A lower bound worked in full for dinitrogen trioxide (N₂O₃), (4e, 4o)

The model geometry is planar Cs, with these bond lengths in Å: N1–O1 1.16; N1–N2 1.65; N2–O2 1.18; N2–O3 1.18. Angles: O2–N2–N1 112°, O3–N2–N1 114°, O1–N1–N2 109°. Dihedral: O2–N2–N1–O1 0°. H is the Coulomb Hamiltonian of 4 electrons in the 4 natural orbitals of a ¹A′ CASSCF/cc-pVDZ solution, with 17 inner orbitals (15 a′, 2 a″) kept full.

Orbitals (Cs labels; main atomic weights):
1 (a′): σ(N1–N2); N1 2p 45%, N2 2p 32%
2 (a″): π(N1–O1); O1 2p 56%, N1 2p 43%
3 (a″): π*(N1–O1); N1 2p 55%, O1 2p 43%
4 (a′): σ*(N1–N2); N1 2p 44%, N2 2p 24%, N2 2s 11%

With E_pq = Σ_σ a†_pσ a_qσ, and leaving out the constant energy of the nuclei and inner orbitals, H = Σ h_pq E_pq + ½ Σ (pq|rs)(E_pq E_rs − δ_qr E_ps). The integrals below, rounded to whole millihartrees (mEh), define this finite model, whose lower bounds say nothing about the continuum. Those not related to them by permutation symmetry are zero.
h₁₁ = −1971, h₂₂ = −2054, h₃₃ = −1725, h₄₄ = −1575, h₁₄ = 197, h₂₃ = −103
(11|11) = 581, (22|22) = 597, (33|33) = 648, (44|44) = 632, (11|22) = 388, (11|33) = 417, (11|44) = 589, (22|33) = 607, (22|44) = 428, (33|44) = 466
(12|12) = 8, (13|13) = 11, (14|14) = 192, (23|23) = 203, (24|24) = 11, (34|34) = 17
(11|14) = 22, (11|23) = 84, (12|13) = 8, (12|24) = −8, (12|34) = −8, (13|24) = −8, (13|34) = −12, (14|22) = −116, (14|23) = −38, (14|33) = −135, (14|44) = −9, (22|23) = −49, (23|33) = −24, (23|44) = 93, (24|34) = 11

Enclose its lowest singlet energy E by a trial state and a certificate short enough to check.

Energy bounds are rounded outwards (lower ones down, upper ones up), and floors on eigenvalues and the certificate's constant are rounded down. Gaps come from the printed energies.

The determinant Φ with occupations |2200⟩ has E₀ = 2h₁₁ + 2h₂₂ + (11|11) + (22|22) + 4(11|22) − 2(12|12) = −5336. These orthogonal functions have its spin:
E₃₂²Φ/2, with coupling to Φ (23|23) = 203, lies −2h₂₂ + 2h₃₃ − (22|22) + (33|33) − 4(11|22) + 4(11|33) + 2(12|12) − 2(13|13) = 819 above it
E₄₁²Φ/2, with coupling to Φ (14|14) = 192, lies −2h₁₁ + 2h₄₄ − (11|11) + (44|44) − 4(11|22) + 4(22|44) + 2(12|12) − 2(24|24) = 997 above it
E₃₁²E₄₂²Φ/4, with coupling to Φ 0
On Φ and these, H − E₀ has the lower triangle [0; 203, 819; 192, 0, 997; 0, 192, 203, 1846]. The coefficients 1, −0.23, −0.19, 0.04 give E ≤ −5336 − 90.688/1.0906 ≤ −5419.15. Full CI, which is numerically exact, gives E ≤ −5421.160, so the correlation energy E₀ − E is 85.160 mEh.

On 4 electrons, H is a sum over pairs of K = (h + h′)/3 + v, where h and h′ act on the pair's two electrons and v is their repulsion. A singlet has on average 3 singlet and 3 triplet pairs. Each costs at least K's lowest eigenvalue for its spin (the D condition). The normalized pair 11 has 2×(−1971)/3 + 581 = −733.0, and 12 has (−1971 − 2054)/3 + 388 ± 8. Here are K's blocks, as rounded lower triangles, each with a floor on its eigenvalues that was proved by exact elimination.
Singlet 11, 14, 22, 23, 33, 44: [−733.0; 124.0, −401.0; 8.0, −11.3, −772.3; 11.3, −16.0, −117.9, −449.7; 11.0, −17.0, 203.0, −82.5, −502.0; 192.0, 80.1, 11.0, 15.6, 17.0, −418.0] ≥ −891.7
Singlet 12, 13, 24, 34: [−945.7; 57.7, −804.0; −58.3, −46.0, −770.7; −46.0, −81.3, 69.7, −617.0] ≥ −975.0
Triplet 12, 13, 24, 34: [−961.7; 41.7, −826.0; 42.3, 30.0, −792.7; 30.0, 57.3, 47.7, −651.0] ≥ −979.7
Triplet 14: −785.0
Triplet 23: at least −855.7
So E ≥ −3×975.0 − 3×979.7 = −5864.1, a gap of 520% of the correlation energy.

Holes give the Q condition. The full shell has the Fock elements F₁₁ = −1971 + 581 + 2×388 − 8 + 2×417 − 11 + 2×589 − 192 = 1187, F₂₂ = −2054 + 597 + 2×388 − 8 + 2×607 − 203 + 2×428 − 11 = 1167, F₃₃ = −1725 + 648 + 2×417 − 11 + 2×607 − 203 + 2×466 − 17 = 1672, F₄₄ = −1575 + 632 + 2×589 − 192 + 2×428 − 11 + 2×466 − 17 = 1803, F₁₄ = −272 and F₂₃ = 159, and the energy tr(h + F) = −1496. Its 4 holes have −F for h and the same repulsion, and form 3 singlet and 3 triplet pairs.
Singlet 11, 14, 22, 23, 33, 44: [−210.3; 159.3, −215.7; 8.0, −11.3, −181.0; 11.3, −16.0, −144.2, −136.3; 11.0, −17.0, 203.0, −108.9, −466.7; 192.0, 115.5, 11.0, 15.6, 17.0, −570.0] ≥ −660.1
Singlet 12, 13, 24, 34: [−388.7; 39.0, −525.0; −33.3, −46.0, −551.0; −46.0, −56.3, 51.0, −675.3] ≥ −705.0
Triplet 12, 13, 24, 34: [−404.7; 23.0, −547.0; 17.3, 30.0, −573.0; 30.0, 32.3, 29.0, −709.3] ≥ −721.0
Triplet 14: at least −599.7
Triplet 23: at least −542.4
So E ≥ −1496 − 3×705.0 − 3×721.0 = −5774.0, a gap of 414%.

Subtracting squares first does better. Let γ_pq = ⟨E_pq⟩ and Γ_pq,rs = Σ_στ ⟨a†_pσ a†_qτ a_sτ a_rσ⟩ = Γ_qp,sr = Γ_rs,pq in a real state, so that ⟨H⟩ = Σ h_pq γ_pq + ½ Σ (pr|qs) Γ_pq,rs. ‖B‖² is ⟨B†B⟩ summed over any spin components, P†_pq = a†_p↑a†_q↓ + a†_q↑a†_p↓ (one term if p = q), and σ_pq = a†_p σ a_q with Pauli's matrices.
s₁ = ‖P†₂₂ − 0.35P†₂₃ + 0.23P†₃₃‖² = 1.2979 − 1.1225γ₂₂ − 0.1754γ₃₃ + 0.861γ₂₃ + 0.5Γ₂₂,₂₂ + 0.1225Γ₂₃,₂₃ + 0.1225Γ₂₃,₃₂ + 0.02645Γ₃₃,₃₃ − 0.7Γ₂₂,₂₃ + 0.23Γ₂₂,₃₃ − 0.161Γ₂₃,₃₃
s₂ = ‖E₂₃ + 0.24E₃₂ − 0.16E₁₄ − 0.09E₄₁‖² = 0.0081γ₁₁ + 0.0576γ₂₂ + γ₃₃ + 0.0256γ₄₄ + 0.0337Γ₁₄,₄₁ + 1.0576Γ₂₃,₃₂ + 0.0288Γ₁₁,₄₄ − 0.2568Γ₁₂,₄₃ − 0.3632Γ₁₃,₄₂ + 0.48Γ₂₂,₃₃
s₃ = ‖P†₁₁ + 0.54P†₁₄ + 0.18P†₄₄‖² = 1.6156 − 1.2916γ₁₁ − 0.324γ₄₄ − 1.2744γ₁₄ + 0.5Γ₁₁,₁₁ + 0.2916Γ₁₄,₁₄ + 0.2916Γ₁₄,₄₁ + 0.0162Γ₄₄,₄₄ + 1.08Γ₁₁,₁₄ + 0.18Γ₁₁,₄₄ + 0.1944Γ₁₄,₄₄
s₄ = ‖σ₂₂ + 0.14σ₁₄‖² = 3γ₂₂ + 0.0588γ₄₄ − 0.0392Γ₁₄,₁₄ − 0.0196Γ₁₄,₄₁ − 3Γ₂₂,₂₂ − 0.56Γ₁₂,₂₄ − 0.28Γ₁₂,₄₂
s₅ = ‖E₁₄ + 0.19E₄₁ − 0.1E₃₃ − 0.07E₃₂‖² = 0.0361γ₁₁ + 0.0049γ₂₂ + 0.01γ₃₃ + γ₄₄ + 0.014γ₂₃ + 1.0361Γ₁₄,₄₁ + 0.0049Γ₂₃,₃₂ + 0.01Γ₃₃,₃₃ + 0.38Γ₁₁,₄₄ − 0.14Γ₁₂,₄₃ − 0.0266Γ₁₃,₄₂ − 0.238Γ₁₃,₄₃ + 0.014Γ₂₃,₃₃
s₆ = ‖E₁₃ + 0.55E₂₁ + 0.54E₁₂ − 0.38E₄₃‖² = 0.3025γ₁₁ + 0.2916γ₂₂ + 1.1444γ₃₃ + 1.08γ₂₃ + 0.5941Γ₁₂,₂₁ + Γ₁₃,₃₁ + 0.1444Γ₃₄,₄₃ + 0.594Γ₁₁,₂₂ + 1.1Γ₁₁,₂₃ + 1.08Γ₁₂,₃₁ − 0.4104Γ₁₃,₂₄ − 0.76Γ₁₃,₃₄ − 0.418Γ₁₄,₂₃
s₇ = ‖σ₁₄ − 0.19σ₄₁ + 0.05σ₃₂‖² = 0.1083γ₁₁ + 0.0075γ₂₂ + 3γ₄₄ − 2.0722Γ₁₄,₁₄ − 1.0361Γ₁₄,₄₁ − 0.005Γ₂₃,₂₃ − 0.0025Γ₂₃,₃₂ + 1.14Γ₁₁,₄₄ − 0.2Γ₁₂,₃₄ − 0.1Γ₁₂,₄₃ + 0.038Γ₁₃,₂₄ + 0.019Γ₁₃,₄₂
s₈ = ‖E₁₂ − 0.76E₂₁ − 0.49E₄₃ − 0.31E₁₃‖² = 0.5776γ₁₁ + γ₂₂ + 0.3362γ₃₃ − 0.62γ₂₃ + 1.5776Γ₁₂,₂₁ + 0.0961Γ₁₃,₃₁ + 0.2401Γ₃₄,₄₃ − 1.52Γ₁₁,₂₂ + 0.4712Γ₁₁,₂₃ − 0.62Γ₁₂,₃₁ − 0.98Γ₁₃,₂₄ + 0.3038Γ₁₃,₃₄ + 0.7448Γ₁₄,₂₃

In ⟨H⟩ − 317.5s₁ − 174s₂ − 214.6s₃ − 23.4s₄ − 137s₅ − 14s₆ − 44.7s₇ − 3s₈, these coefficients change:
constant: −1.2979×317.5 − 1.6156×214.6 ≥ −758.8
γ₁₁: −1971 − 0.0081×174 + 1.2916×214.6 − 0.0361×137 − 0.3025×14 − 0.1083×44.7 − 0.5776×3 ≈ −1710.99
γ₂₂: −2054 + 1.1225×317.5 − 0.0576×174 − 3×23.4 − 0.0049×137 − 0.2916×14 − 0.0075×44.7 − 3 ≈ −1785.92
γ₃₃: −1725 + 0.1754×317.5 − 174 − 0.01×137 − 1.1444×14 − 0.3362×3 ≈ −1861.71
γ₄₄: −1575 − 0.0256×174 + 0.324×214.6 − 0.0588×23.4 − 137 − 3×44.7 ≈ −1782.4
γ₁₄: 394 + 1.2744×214.6 ≈ 667.49
γ₂₃: −206 − 0.861×317.5 − 0.014×137 − 1.08×14 + 0.62×3 ≈ −494.55
Γ₁₁,₁₁: 290.5 − 0.5×214.6 = 183.2
Γ₁₂,₂₁: 8 − 0.5941×14 − 1.5776×3 ≈ −5.05
Γ₁₃,₃₁: 11 − 14 − 0.0961×3 ≈ −3.29
Γ₁₄,₁₄: 589 − 0.2916×214.6 + 0.0392×23.4 + 2.0722×44.7 ≈ 619.97
Γ₁₄,₄₁: 192 − 0.0337×174 − 0.2916×214.6 + 0.0196×23.4 − 1.0361×137 + 1.0361×44.7 ≈ 28.39
Γ₂₂,₂₂: 298.5 − 0.5×317.5 + 3×23.4 = 209.95
Γ₂₃,₂₃: 607 − 0.1225×317.5 + 0.005×44.7 ≈ 568.33
Γ₂₃,₃₂: 203 − 0.1225×317.5 − 1.0576×174 − 0.0049×137 + 0.0025×44.7 ≈ −20.48
Γ₃₃,₃₃: 324 − 0.02645×317.5 − 0.01×137 ≈ 314.23
Γ₃₄,₄₃: 17 − 0.1444×14 − 0.2401×3 ≈ 14.26
Γ₄₄,₄₄: 316 − 0.0162×214.6 ≈ 312.52
Γ₁₁,₁₄: 44 − 1.08×214.6 ≈ −187.77
Γ₁₁,₂₂: 8 − 0.594×14 + 1.52×3 ≈ 4.24
Γ₁₁,₂₃: 16 − 1.1×14 − 0.4712×3 ≈ −0.81
Γ₁₁,₄₄: 192 − 0.0288×174 − 0.18×214.6 − 0.38×137 − 1.14×44.7 ≈ 45.34
Γ₁₂,₂₄: −16 + 0.56×23.4 ≈ −2.9
Γ₁₂,₃₁: 16 − 1.08×14 + 0.62×3 = 2.74
Γ₁₂,₃₄: −16 + 0.2×44.7 = −7.06
Γ₁₂,₄₂: −232 + 0.28×23.4 ≈ −225.45
Γ₁₂,₄₃: −76 + 0.2568×174 + 0.14×137 + 0.1×44.7 ≈ −7.67
Γ₁₃,₂₄: −16 + 0.4104×14 − 0.038×44.7 + 0.98×3 ≈ −9.01
Γ₁₃,₃₄: −24 + 0.76×14 − 0.3038×3 ≈ −14.27
Γ₁₃,₄₂: −76 + 0.3632×174 + 0.0266×137 − 0.019×44.7 ≈ −10.01
Γ₁₃,₄₃: −270 + 0.238×137 ≈ −237.39
Γ₁₄,₂₃: −16 + 0.418×14 − 0.7448×3 ≈ −12.38
Γ₁₄,₄₄: −18 − 0.1944×214.6 ≈ −59.72
Γ₂₂,₂₃: −98 + 0.7×317.5 = 124.25
Γ₂₂,₃₃: 203 − 0.23×317.5 − 0.48×174 ≈ 46.46
Γ₂₃,₃₃: −48 + 0.161×317.5 − 0.014×137 ≈ 1.2
Sharing each, unrounded, among its equal moments gives new integrals, and a new K.
Singlet 11, 14, 22, 23, 33, 44: [−774.26; 24.56, −516.11; 4.24, −11.31, −770.71; −0.58, −14.19, −28.71, −668.02; 11.00, −16.97, 46.46, −115.72, −612.68; 45.34, 115.10, 11.00, 15.56, 17.00, −563.22] ≥ −784.11
Singlet 12, 13, 24, 34: [−782.68; 2.95, −777.19; −2.92, −9.51, −750.44; −7.36, −14.58, 21.58, −734.45] ≥ −784.09
Triplet 12, 13, 24, 34: [−772.58; 0.21, −770.61; 0.03, 0.50, −772.44; 0.30, 0.31, −0.42, −762.96] ≥ −772.62
Triplet 14, 23: [−572.88; 1.81, −627.07] ≥ −627.14
So E ≥ −758.8 − 3×784.11 − 3×772.62 = −5428.99, a gap of 9.2%, and with the short trial state −5428.99 ≤ E ≤ −5419.15.

What each square buys, with the weights optimized afresh each time:
square | E ≥ with those up to it | E ≥ with all but it
s₁ | −5620.6 | −5644
s₂ | −5581.2 | −5472.3
s₃ | −5563.8 | −5577.8
s₄ | −5490.1 | −5563.6
s₅ | −5456.6 | −5443.6
s₆ | −5446.3 | −5449.2
s₇ | −5435.9 | −5438.8
s₈ | −5428.4 | −5435.9

A semidefinite program over all squares of aa, a†a† and a†a (DQG) certifies −5423.040 (a gap of 2.2%, in 0.04 s). Adding T1 and T2′, the sums of two squares of cubic operators whose three-electron terms cancel, gives −5421.200 (a gap of 0.047%, in 0.1 s).